A one-dimensional cluster ABC with contact forces

The real line holds one particle A of mass 1, one particle B of mass 3 and a fixed centre C. H = Σpᵢ²/2mᵢ + Σgᵢⱼδ(xᵢ − xⱼ) over three pairs (ħ = 1), where g(AB) = 1, g(AC) = −3 and g(BC) = −1. Is ABC stable, and where is the bottom E of its spectrum?

Decimal bounds, including those on the margin of stability, are rounded outwards (lower ones down, upper ones up). Percentages come from the printed bounds.

A pair of reduced mass μ has the cusp exp(−κ|x|), with κ = −μg: κ(AB) = −1 × 3/4 = −3/4, κ(AC) = 3 × 1 = 3 and κ(BC) = 1 × 3 = 3. So AC is bound at −½ × 3 × 3 = −9/2 and BC is bound at −½ × 3 × 1 = −3/2.

Share each particle's kinetic energy equally among its attractive pairs (one for A, one for B), which then have reduced masses μ(AC) = 1 and μ(BC) = 3. Dropping the AB repulsion leaves E ≥ −Σμg²/2 = −6.

Barta: E is at least the least Hψ/ψ of any positive ψ. The product ψ of the three cusps cancels every δ, and decays in each gap at the rate a = Σκ of the pairs spanning it. With vᵢ = −∂ᵢ ln ψ/mᵢ, the three orderings up to reflection have
ordering | a | v | Hψ/ψ = −Σ½mv² | probability
ABC | 9/4, 6 | −9/4, −5/4, 0 | −81/32 − 75/32 = −39/8 | 3/14
ACB | 9/4, 9/4 | −9/4, 0, 3/4 | −81/32 − 27/32 = −27/8 | 4/7
BAC | 9/4, 6 | −3/4, −15/4, 0 | −27/32 − 225/32 = −63/8 | 3/14
The least value, in BAC, proves E ≥ −63/8 = −7.8750. The probabilities go as 1/Πa, and averaging gives E ≤ −261/56 ≤ −4.6607.

The v need not be a gradient. Squaring ∂ᵢ + mᵢvᵢ proves E ≥ −max Σ½mv² whenever the separation speeds of two neighbours, before and after their exchange, add up to at least −2g: −2 for AB, 6 for AC and 2 for BC. The centre C keeps v = 0. The optimum rounds to this, with v reversed and negated in mirror images.
ordering | v | Σ½mv²
ABC | −2.11, −1.34, 0 | 4.91945
ACB | −2.92, 0, 0.66 | 4.9166
BAC | −0.31, −3.08, 0 | 4.88735
In ACB, for instance, AC has 2.92 + 3.08 = 6 with CAB and CB has 0.66 + 1.34 = 2 with ABC. Hence E ≥ −4.91945.

For an upper bound, let the rate in a gap depend freely on the two groups that it separates: a = 2.6 for A–BC, 1.9 for B–AC and 5.3 for C–AB.
ordering | probability | v | Σ½mv² | contacts Σga
ABC | 0.1939 | −2.6, −0.9, 0 | 4.595 | 2.6 − 5.3 = −2.7
ACB | 0.5408 | −2.6, 0, 19/30 | 3.982 | −7.8 − 1.9 = −9.7
BAC | 0.2653 | −19/30, −3.4, 0 | 6.382 | 1.9 − 15.9 = −14
The unrounded entries give E ≤ −4.7463, and sums of 3, 8 and 24 such functions give −4.7763, −4.7956 and −4.8013 (0.64 s).

Against E ≤ −4.8013, relative gaps are 25% for shared kinetic energy, 64% for Barta and 2.2% for the unrounded v, whose bound is −4.9067 (9 ms). Dropping the AB repulsion lowers that to −6.000. Uncertified, the optimum's multipliers (and the trial state) give probability 0.488 (0.523) to ACB, 0.353 (0.298) to BAC and 0.159 (0.179) to ABC, while ⟨δ⟩ is 0.67 (0.87) for AB, 2.85 (2.83) for AC and 1.94 (1.97) for BC.

Thresholds are −9/2 for B + AC, −3/2 for A + BC and 0 for C + AB. So ABC is stable, by at least 0.3013 and at most 0.4067, against B + AC.